Exact dimer ground states of the spin-(1, 1, ½) bond-alternating diamond chain

Each cell n ∈ ℤ has spins aₙ, bₙ and cₙ of lengths 1, 1 and ½ (ħ = 1), in that order. With Tₙ = aₙ + bₙ,

H = D + λV, D = Σₙ 0.5 Tₙ², V = Σₙ [cₙ·Tₙ₊₁ + 2 cₙ·Tₙ].

Singlets on these dimers have energy 0. Bracket the range −λ₋ ≤ λ ≤ λ₊ in which no state is lower.

If C is a spin, or a sum of spins, outside a dimer of total spin T, and has length at most ℓ, then −r T²/2 ≤ C·T ≤ ℓ T²/2, with r = 1 for ℓ = ½ and ℓ + 1 otherwise, the triplet being the worst case. H ≥ 0 as long as each dimer's term in D pays for its terms in λV.

For λ > 0, the terms of V, grouped by dimer, obey (cₙ₋₁ + cₙ)·Tₙ + cₙ·Tₙ ≥ −(2 + 1) Tₙ²/2, so λ₊ ≥ 1/3.

Any state with ⟨λV⟩ < 0 wins once |λ| > ⟨D⟩/|⟨V⟩|. Trial states that gained little or nothing are left out. As a product state that repeats every two cells, couple a₁ with b₁ to a singlet, so that ⟨a₁·b₁⟩ = −2; couple a₂ + c₂ (spin 3/2) with b₂ to total spin ½, pointing down, so that ⟨a₂·b₂⟩ = −5/3, ⟨b₂·c₂⟩ = −5/6, ⟨aᶻ₂⟩ = −5/9, ⟨cᶻ₂⟩ = −5/18 and ⟨bᶻ₂⟩ = 1/3; point c₁ up. Per cell this has ⟨D⟩ = 1/6 and ⟨V⟩ = −7/18, so λ₊ ≤ 3/7 ≈ 0.4286. The best state of a finite run, with singlets and unpolarized lone spins elsewhere, gives λ₊ ≤ 1/3 on c₁…c₂ (total spin 0). So λ₊ = 1/3 exactly. The upper bound comes from the finite run c₁…c₂, by a separate certificate that is not printed.

For λ < 0, the terms of −V, grouped by dimer, obey −(cₙ₋₁ + cₙ)·Tₙ − cₙ·Tₙ ≥ −(1 + 1/2) Tₙ²/2, so λ₋ ≥ 2/3.

As a product state that repeats every cell, point a₁, b₁, c₁ up. Per cell this has ⟨D⟩ = 3 and ⟨V⟩ = 3, so λ₋ ≤ 1. Finite runs give λ₋ ≤ 2/3 on c₁…c₂ (total spin 2). So λ₋ = 2/3 exactly. The upper bound comes from the finite run c₁…c₂, by a separate certificate that is not printed.